One electron on the bare nuclei of C₄H₃ClS (SMILES Clc1cccs1)

The 9 nuclei of C₄H₃ClS are fixed by this idealized Z-matrix, in bohr and degrees:
Cl1
C2 Cl1 3.25
C3 C2 2.6 Cl1 127
C4 C3 2.7 C2 111 Cl1 180
C5 C4 2.6 C3 112 C2 0
S6 C5 3.25 C4 112 C3 0
H7 C3 2.05 C2 124 Cl1 0
H8 C4 2.05 C3 125 C2 180
H9 C5 2.05 C4 128 C3 180
One nonrelativistic electron in ℝ³ has H = −½Δ − Σ Zᵢ/rᵢ in atomic units. We enclose the deepest levels of this ion, C₄H₃ClS⁵⁹⁺.

Bounds are rounded outwards (lower ones down, upper ones up). Percentages come from the printed numbers.

Near a nucleus Z, the other 8 attract by Φ + U₁ + U₂ + …, where the multipole Uₗ has the angular mean square (Mₗrˡ)²/(2l+1), so M₁ is the field. Its 1s level should be near e = −Z²/2 − Φ. Distances are shown rounded, but all sums use them unrounded.
Cl1: Φ = 6/3.25 + 6/5.24 + 6/7.53 + 6/7.78 + 16/5.56 + 1/5.77 + 1/9.38 + 1/9.71 ≈ 7.820, so e ≈ −152.320. The fields, 0.57 from C2, 0.52 from S6, 0.22 from C3, 0.11 from C4 and 4 more, combine to M₁ = 1.47; M₂ = 0.298 and M₃ = 0.068.
S6: Φ = 17/5.56 + 6/3.19 + 2×6/4.86 + 6/3.25 + 1/6.83 + 1/6.84 + 1/4.63 ≈ 9.765, so e ≈ −137.765. The fields, 0.59 from C2, 0.57 from C5, 0.55 from Cl1, 0.25 from C3 and 4 more, combine to M₁ = 1.57; M₂ = 0.293 and M₃ = 0.092.

Cutting space into disjoint balls and their exterior, with Neumann conditions, lowers every level. For a nucleus alone in a ball of radius d, the slopes of hydrogen's regular s and p solutions at Zd give floors, in units of Z²: Cl (d = 0.9) has its first two levels above −0.501×289 and −0.126×289; S (d = 0.9) has its first two levels above −0.501×256 and −0.127×256; C (d = 0.7) has no level under −0.522×36; H (d = 0.6) has no level under −2.557. In Cl1's ball the others attract by at most Σ Z/(distance − 0.9) ≈ 6/2.35 + 6/4.34 + 6/6.63 + 6/6.88 + 16/4.66 + 1/4.87 + 1/8.48 + 1/8.81, which rounds up to 9.6. The exterior's potential is harmonic, so it is lowest on some ball's surface. For each ball, here are that attraction, the floors under its first two levels, and the floor under the potential on its surface.
ball | others | first | second | surface
Cl1 | 9.6 | −154.4 | −46.1 | −28.5
C2 | 20.1 | −38.9 | – | −28.7
C3 | 16.6 | −35.4 | – | −25.2
C4 | 15.5 | −34.3 | – | −24.1
C5 | 16.3 | −35.1 | – | −24.9
S6 | 12.5 | −140.8 | −45.1 | −30.3
H7 (the worst H) | 14.8 | −17.4 | – | −16.5
So at most 2 levels lie under ρ = −46.1, set by Cl1's second level, and the ground energy is at least −154.4, against −1800 for the united atom. The balls tried give no ρ a full hartree above the 1s levels of C, so those aren't enclosed.

With that count, Temple's lower bound lies about σ²/(−46.1 − e) under the energy of a trial function with variance σ². A plain 1s has σ² ≈ M₁²/Z² + 9M₂²/2Z⁴ + 45M₃²/Z⁶. The factor 1 + Σ Uₗ(1/(lZ²) + r/((l+1)Z)), over l ≤ L, cancels those multipoles and gains about 9M₁²/4Z⁴ + 15M₂²/2Z⁶ + 525M₃²/8Z⁸.
Cl1: σ² ≈ 1.47²/289 + 0.298²/18560 + 0.068²/536390 ≈ 0.0075, and with every remainder bounded it is at most 0.0075, costing 0.0075/106 = 7.1×10⁻⁵. Polarizing gains 5.8×10⁻⁵ + 2.8×10⁻⁸ + 4.4×10⁻¹¹, and leaves σ² ≤ 5.3×10⁻⁶, 3.5×10⁻⁸, 2.5×10⁻⁸ for L = 1, 2, 3.
S6: σ² ≈ 1.57²/256 + 0.293²/14564 + 0.092²/372827 ≈ 0.0096, and with every remainder bounded it is at most 0.0097, costing 0.0097/91.7 = 0.00011. Polarizing gains 8.5×10⁻⁵ + 3.8×10⁻⁸ + 1.3×10⁻¹⁰, and leaves σ² ≤ 6.4×10⁻⁶, 7.6×10⁻⁸, 5.2×10⁻⁸ for L = 1, 2, 3.

Lehmann's method treats the 2 functions together: if (H−λ)(H−ρ) is negative on the span of m of them, m levels lie between λ and ρ. Terms between sites are bounded by Cauchy–Schwarz. This and Ritz's upper bounds take 0.2 s of interval arithmetic. The table has each level's enclosure without polarization, its widths before rounding as L grows, and the best enclosure.
level | near | L=0 | widths at L=1, 2, 3 | best | width/Φ
1 | Cl1 | [−152.320339, −152.320267] | 5×10⁻⁸, 3×10⁻¹⁰, 2×10⁻¹⁰ | [−152.320325844, −152.320325843] | 1×10⁻⁸%
2 | S6 | [−137.76532, −137.76520] | 7×10⁻⁸, 8×10⁻¹⁰, 5×10⁻¹⁰ | [−137.765292416, −137.765292415] | 1×10⁻⁸%

To more digits S6's e is in [−137.7652078, −137.7652077], so level 2 lies between 8.46×10⁻⁵ and 8.48×10⁻⁵ below it. The balls' −154.4 was 1.4% too low.